Lower bounds from spin-reflection positivity for an acyclic C₁₂H₁₄ hydrocarbon in the Pariser–Parr–Pople model

The molecule is C₁₂H₁₄, with the SMILES C=CC=CC(C=CC=C)=CC=C. Its 12 carbons, numbered in that order, have one π orbital each, and the 11 bonds are 1–2–…–9, 10–11–12 and 5–10. The Hamiltonian is H = −t Σ hᵢⱼ + U Σ nᵢ↑nᵢ↓ + Σ Vᵢⱼ(nᵢ − 1)(nⱼ − 1), where hᵢⱼ = Σσ (c†ᵢσ cⱼσ + h.c.) hops along a bond. Here t = 2.4 eV and U = 8 eV. The geometry is idealized as flat, with bonds of 1.4 Å and 120° angles; 1–2–3–4, 2–3–4–5, 3–4–5–6, 10–5–6–7, 4–5–10–11, 5–6–7–8, 6–7–8–9 and 5–10–11–12 are trans. The last sum has each pair of atoms once. At r Å apart, Vᵢⱼ is the screened form U/(2√(1 + 0.6117r²)) rounded to 0.01 eV, which at the shortest distances gives 2.70 eV at 1.40 Å, 1.87 eV at 2.42 Å and 1.66 eV at 2.80 Å.

E(M) is the lowest energy of this finite lattice model with 12 π electrons and Sᶻ = M, that is, with total spin at least M. We certify these energies and the spin gap.

Bounds are rounded outwards (lower ones down, upper ones up), unless marked ≈. Differences and percentages come from the printed numbers, and errors marked < are rounded up.

Atoms 1, 3, 5, 7, 9 and 11 form one sublattice, against six in the other, and we start from half the difference, M = 0. Exchange particles and holes for the down spins, with a sign on one sublattice. A state becomes a 924×924 matrix W, indexed by the occupations a of six up electrons and b of six down holes. H acts as L(W) = TW + WT + D∘W, where T is the spinless hopping, ∘ multiplies entries, and D(a, b) = ½Σᵢⱼ Vᵢⱼ(aᵢ − bᵢ)(aⱼ − bⱼ) with Vᵢᵢ = 8 eV. Moving one electron from atom 1 to 2 costs D = 8 − 2.7 = 5.3 eV. The matrix V has no eigenvalue below 4.65 eV, so the cross term −a·Vb is minus a Gram matrix.

Replacing a Hermitian W by |W| can't raise that term and changes no other, so some lowest state has W₀ ⪰ 0 (Lieb). If W ≻ 0 and L(W) ⪰ eW, then E(0) tr(W₀W) = tr(W₀L(W)) ≥ e tr(W₀W). This matrix form of Barta's bound needs only 924×924 factorizations for 853,776 amplitudes. The Hückel levels are ±5.023, ±3.883, ±3.633, ±2.682, ±1.483 and ±0.678 eV. W = 1 has L(W) = 2T, so the lowest six give e ≈ 2×(−17.382) = −34.764 eV. The best determinant found gives −19.21078 eV and a converged Lanczos vector −21.62159 eV. Errors below are measured from the latter, as shares of the correlation energy between the two, 2.41081 eV.

The matrix exp(−βT) is a projected spin-density-wave state, and multiplying its entries by exp(−gD), a Jastrow factor, keeps it positive (β and g are in 1/eV). With tr W² = 1 and δ = 10⁻⁷ added to the diagonal, the largest e and the Rayleigh quotient bracket E(0) (a dash is below −100):

β | g = 0 | g = 0.02 | g = 0.05 | g = 0.07 | g = 0.1
0.2 | [−24.4, −17.2] | [−24.9, −16.5] | [−25.8, −15.2] | [−26.4, −14.3] | [−27.3, −12.9]
0.4 | [–, −19.8] | [−57, −20.1] | [−23.0, −20.1] | [−23.3, −19.7] | [−24.2, −18.8]
0.5 | [–, −19.7] | [−88, −20.4] | [−28.5, −20.76] | [−22.7, −20.65] | [−23.5, −20.0]
1 | [–, −18.8] | [–, −19.9] | [−58, −20.97] | [−42, −21.31] | [−31.5, −21.29]
2 | [–, −18.3] | [–, −19.4] | [−94, −20.62] | [−73, −21.05] | [−55, −21.17]
5 | [–, −18.1] | [–, −19.3] | [–, −20.5] | [–, −20.94] | [–, −21.09]

The best lower bound here, at β = 0.5 and g = 0.07, errs by 45%, and the best upper bound, at β = 1 and g = 0.07, by 13%. The latter state's own lower bound is worse than that of W = 1. Lanczos vectors grown from W = 1 needn't be positive, so δ is tuned for their lower bounds.

steps | least eigenvalue of W | δ | E(0) ≥ | error | E(0) ≤ | error
4 | −0.04 | 0.1 | −27.75 | 254% | −17.126 | 186%
8 | −0.01 | 0.1 | −23.99 | 98% | −20.983 | 26%
12 | −0.008 | 0.1 | −27.04 | 225% | −21.557 | 2.7%
16 | −6×10⁻⁴ | 0.01 | −26.44 | 200% | −21.6188 | 0.12%
24 | −2×10⁻⁵ | 10⁻⁴ | −22.14 | 22% | −21.62158 | 0.00041%
32 | −10⁻⁶ | 10⁻⁵ | −21.647 | 1.1% | −21.62159 | <0.0005%

After 83 Lanczos steps, W's eigenvalues begin 0.814, 0.319, 0.233, 0.202 and 0.158, and 20 of the 924 are below 10⁻⁷. With δ = 10⁻⁹ it proves −21.62160 ≤ E(0) ≤ −21.62159 eV, in 7.2 s. Other sectors go the same way.

M | size of W | free electrons | E(M) ≥ | E(M) ≤ | E(M) − E(M − 1)
0 | 924 | −34.764 | −21.6216 | −21.6215 | –
1 | 792 | −33.408 | −20.7315 | −20.7314 | [0.8900, 0.8902]
2 | 495 | −30.442 | −18.9166 | −18.9165 | [1.8148, 1.8150]
3 | 220 | −25.078 | −15.3490 | −15.3489 | [3.5675, 3.5677]
4 | 66 | −17.812 | −10.8514 | −10.8513 | [4.4975, 4.4977]
5 | 12 | −10.046 | −6.1652 | −6.1651 | [4.6861, 4.6863]
6 | 1 | 0.000 | 0.0000 | 0.0000 | [6.1651, 6.1652]

So the ground state is a singlet, and the lowest state of higher spin is 0.8900 to 0.8902 eV above it, against 1.356 eV for free electrons.